Electrons at fillings 1/7, 1/3 and 1/2 of the n = 1 Landau level, in a square quantum well

Spin-polarized electrons on the infinite plane are confined to the n = 1 Landau level, with ν particles per flux quantum. Lengths are in magnetic lengths ℓ, and energies in e²/ℓ. The heights z and z′ are averaged over the lowest subband of a well of width 5, with density ∝ sin²(πz/5). The pair potential is v(r) = ⟨1/√(r² + (z − z′)²)⟩, with transform v̂(k) = (2π/k)⟨exp(−k|z − z′|)⟩. The level's form factor is F = 1 − (1/2)x, with x = k². We bound ε, the least interaction energy per particle less the uniform mean field, in this projected model.

Bounds are rounded outwards: lower ones and their terms down, and upper ones (the trial states' energies) up. Gaps and percentages come from the printed numbers.

The guiding centres Rⱼ have a structure factor s = ⟨|Σⱼ exp(ik·Rⱼ)|²⟩/N ≥ 0, averaged over angles and without the mean density's peak. Write x = k² and [f] = ∫s f exp(−x/2) dx. A particle has on average aₘ = 2ν − 2(−1)ᵐ + [Lₘ] ≥ 0 partners of relative angular momentum m, with Laguerre's Lₘ(x). The statistics make aₘ = 0 for even m. With U = (1 − (1/2)x)² v̂/(4π), ε = ε₀ + [U]/2, where ε₀ = −½∫U exp(−x/2) dx = −0.26852, rounded down. Since s ≥ 0, any W ≤ U has [W] ≤ [U]. A certificate is a W whose moment the constraints bound from below. Interval arithmetic proves each inequality for all x > 0.

Those are the pair constraints. For three-fermion operators O, ⟨O†O + OO†⟩ ≥ 0 gives matrix conditions on the same unknowns. T2 is for a pair with odd m and a hole with angular momentum j about it, up to some m + j. Its diagonal is aₘ/4 + [ψ] ≥ 1, where ψ = 2(i!/(i + l)!) xˡ Lᵢ⁽ˡ⁾(x)² exp(−x/2), i = min(m, j) and l = |m − j|. T1 is for three particles, up to some total angular momentum, and starts with 3a₁ + a₃ ≥ 16 − 16/(3ν).

ν = 1/7.
W = 0.1056L₀ + 0.0559L₁ + 0.0563L₂ + 0.0259L₃ + 0.0103L₄ + 0.0036L₅ = 0.2576 − 0.3054x + 0.2318x²/2 − 0.1031x³/6 + 0.0283x⁴/24 − 0.0036x⁵/120 ≤ U

x | 0.5 | 1.3 | 2 | 5.1 | 7 | 13.1
U | 0.2164 | 0.0221 | 0 | 0.1297 | 0.2510 | 0.6798
W | 0.1318 | 0.0220 | −0.0092 | 0.1295 | 0.2320 | 0.6694

So [W] = 0.1736 − 0.5152ν + 0.0559a₁ + 0.0259a₃ + 0.0036a₅, and ε ≥ −0.26852 + 0.05000 = −0.21852.

ν = 1/3. Use T2 for m = 1 and j = 2, with ψ = x(2 − x)² exp(−x/2). The optimum with pair constraints alone violates it, with a₁/4 + [ψ] = 0.778.
W = 0.02L₀ + 0.0037L₁ + 0.0158L₂ + 0.0019L₃ + 0.0148ψ = 0.0414 − 0.041x + 0.0215x²/2 − 0.0019x³/6 + 0.0148ψ ≤ U

x | 0.5 | 1 | 1.9 | 4 | 7 | 12.9
U | 0.2164 | 0.0560 | 0.0003 | 0.0675 | 0.2510 | 0.6653
W | 0.0365 | 0.0198 | 0.0002 | 0.0612 | 0.2507 | 0.6575

So [W] = 0.0752 − 0.0828ν + 0.0019a₃ + 0.0148(a₁/4 + [ψ] − 1), and ε ≥ −0.26852 + 0.02380 = −0.24472.

ν = 1/2. Use T2 for m = 1 and j = 2, with ψ = x(2 − x)² exp(−x/2). The optimum with pair constraints alone violates it, with a₁/4 + [ψ] = 0.700.
W = 0.0273L₀ + 0.01075L₁ + 0.0174L₂ + 0.0021L₃ + 0.0178ψ = 0.05755 − 0.05185x + 0.0237x²/2 − 0.0021x³/6 + 0.0178ψ ≤ U

x | 0.5 | 1 | 1.7 | 4 | 7.4 | 13.1
U | 0.2164 | 0.0560 | 0.0032 | 0.0675 | 0.2778 | 0.6798
W | 0.0501 | 0.0280 | 0.0031 | 0.0559 | 0.2759 | 0.6661

So [W] = 0.03515 + 0.0178(a₁/4 + [ψ] − 1) + 0.0021(3a₁ + a₃ − 16/3), and ε ≥ −0.26852 + 0.01757 = −0.25095.

Upper bounds come from Hartree–Fock states. Uniform occupation gives νε₀, and each density wave adds its direct energy less its exchange.

State | ν = 1/7 | ν = 1/3 | ν = 1/2
uniform occupation | −0.0383 | −0.0895 | −0.1342
stripes | −0.1727 (period 6.2) | −0.2120 (period 5.2) | −0.2285 (period 5.1)
triangular Wigner crystal | −0.2030 | −0.2226 | −0.2281
triangular crystal of 2-particle bubbles | −0.1479 | −0.2198 | −0.2324
triangular crystal of 3-particle bubbles | – | −0.2000 | −0.2295

Optimized lower bounds follow, first from the pair constraints up to a given m, and last with one group of them left out.

Constraints | ν = 1/7 | ν = 1/3 | ν = 1/2 | Time
s ≥ 0 alone | −0.2686 | −0.2686 | −0.2686 | –
m ≤ 1 | −0.2686 | −0.2686 | −0.2686 | 0.04 s
m ≤ 3 | −0.2308 | −0.2463 | −0.2540 | 0.05 s
m ≤ 5 | −0.2184 | −0.2459 | −0.2540 | 0.06 s
m ≤ 7 | −0.2138 | −0.2455 | −0.2540 | 0.07 s
m ≤ 11 | −0.2119 | −0.2454 | −0.2539 | 0.09 s
m ≤ 15 | −0.2119 | −0.2454 | −0.2537 | 0.1 s
m ≤ 19 | −0.2118 | −0.2454 | −0.2537 | 0.1 s
pairs and T1 to 15 | −0.2118 | −0.2454 | −0.2492 | 0.2 s
pairs and T2 to 4 | −0.2118 | −0.2446 | −0.2509 | 0.2 s
pairs and T2 to 10 | −0.2118 | −0.2412 | −0.2481 | 0.3 s
pairs and T1 to 15 and T2 to 16 | −0.2117 | −0.2388 | −0.2463 | 1.4 s
m ≤ 19 without the statistics' zeros | −0.2119 | −0.2456 | −0.2540 | –
m ≤ 19 without aₘ ≥ 0 | −0.2435 | −0.2491 | −0.2540 | –

With gaps relative to the best trial state's gain over uniform occupation:
At ν = 1/7, −0.2117 ≤ ε ≤ −0.2030 (5.3%); T1 and T2 close 1.1% of the gap that pairs leave.
At ν = 1/3, −0.2388 ≤ ε ≤ −0.2226 (12%); T1 and T2 close 29% of the gap that pairs leave.
At ν = 1/2, −0.2463 ≤ ε ≤ −0.2324 (14%); T1 and T2 close 35% of the gap that pairs leave.

The first amplitudes at the relaxations' optima are uncertified, and 0 means under 0.0005.

m | 1 | 3 | 5 | 7
pseudopotential Vₘ | 0.355 | 0.277 | 0.219 | 0.186
ν = 1/7: aₘ with pair constraints | 0 | 0 | 0 | 0
with T1 and T2 | 0 | 0 | 0 | 0
in the best trial state | 0 | 0.01 | 0.10 | 0.39
ν = 1/3: aₘ with pair constraints | 0.14 | 0 | 4.90 | 1.52
with T1 and T2 | 0.56 | 0.14 | 2.76 | 1.44
in the best trial state | 0.28 | 1.40 | 2.08 | 1.52
ν = 1/2: aₘ with pair constraints | 1.49 | 0 | 5.08 | 1.72
with T1 and T2 | 1.41 | 1.13 | 3.05 | 2.03
in the best trial state | 1.45 | 1.64 | 2.28 | 2.47